Slowest relaxation of a stirred mixture of 4 species

N particles react by
2A ⇌ B + D, k = 2 forward, 8 back
A + B ⇌ A + D, k = 1 forward, 1 back
A + B ⇌ B + C, k = 2 forward, 2 back
A + C ⇌ B + D, k = 3 forward, 12 back
A + D ⇌ B + D, k = 2 forward, 4 back
2B ⇌ 2C, k = 12 forward, 3 back
2B ⇌ 2D, k = 3 forward, 3 back
at rates k·nn′/N, or k·n(n − 1)/N for like reactants. Bound the master equation's least nonzero decay rate Δ, over all compositions, as N → ∞.

All bounds are rounded outwards (lower ones down, upper ones up). The percentage width comes from the printed bounds.

Write dp/dt = −Hp/N. Detailed balance holds at A:B:C:D = 2:1:2:1, so H is similar to a sum of positive terms hᵢⱼ, one for each pair of particles. Two particles: H = [[4,0,0,0,0,−8], [0,3,0,−1,−2,0], [0,0,3,0,0,−12], [0,−1,0,3,0,−4], [0,−2,0,0,2,0], [−4,0,−3,−2,0,24]] on AA,AB,AC,AD,BC,BD; H = [[30,−6,−6], [−24,6,0], [−6,0,6]] on BB,CC,DD; and H = 0 on any other pair. So a pair term has norm 36.

Upper bounds. The fractions obey a′ = −4a² − 2ab − 3ac − 2ad + 2bc + 32bd, b′ = 2a² − ab + 3ac + 3ad − 30b² − 24bd + 6c² + 6d², c′ = 2ab − 3ac + 24b² − 2bc + 12bd − 6c², d′ = 2a² + ab + 3ac − ad + 6b² − 20bd − 6d². Near an equilibrium, linear observables are eigenfunctions up to an error of order 1/√N, so each nonzero eigenvalue x of the linearized dynamics is at least Δ. Its matrix is minus the Jacobian. For example, by composition A:B:C:D,
2:1:2:1 has [[13,−16,2,−14], [−8,43,−15,3], [2,−30,16,−6], [−7,3,−3,17]]/3, x(9x³ − 267x² + 1972x − 3668) = 0, so Δ ≤ 2.863.

Lower bounds. H² sums products of pair terms that coincide (≥ 0), share one particle (T) or are disjoint (R ≥ 0). If T + tR ≥ κH for n particles and some fixed t, averaging over the n-subsets of N particles gives T + tR(n − 3)/(N − 3) ≥ κH(N − 2)/(n − 2). For large N the left side is at most H², so Δ ≥ κ/(n − 2).

Lower bounds on Δ as n grows. Knabe's version uses only the n-particle gap ε and the pair term's norm, and the other columns are κ/(n − 2):
n | largest matrix | gap ε of H ≥ | Knabe (ε − 36)/(n − 2) | t = 0 | t = 1 | t = 100 | seconds
3 | 20 | 0.8731 | none | fails (≈ −27) | fails (≈ −27) | fails (≈ −27) | 0.02
4 | 35 | 3.02 | none | fails (≈ −13) | fails (≈ −9.8) | fails (≈ −1.5) | 0.03
5 | 56 | 5.59 | none | fails (≈ −7.9) | fails (≈ −3.8) | 2.808 | 0.03
7 | 120 | 12.34 | none | fails (≈ −3.0) | 0.969 | 2.841 | 0.07
10 | 286 | 24.54 | none | fails (≈ −0.24) | 2.05 | 2.851 | 0.3

So 2.851 ≤ Δ ≤ 2.863, a width of 0.42% of the upper bound. A worst state (uncertified) at n = 10, t = 100 has mean composition 33:16:34:17%, against 33:17:33:17% for the best equilibrium above.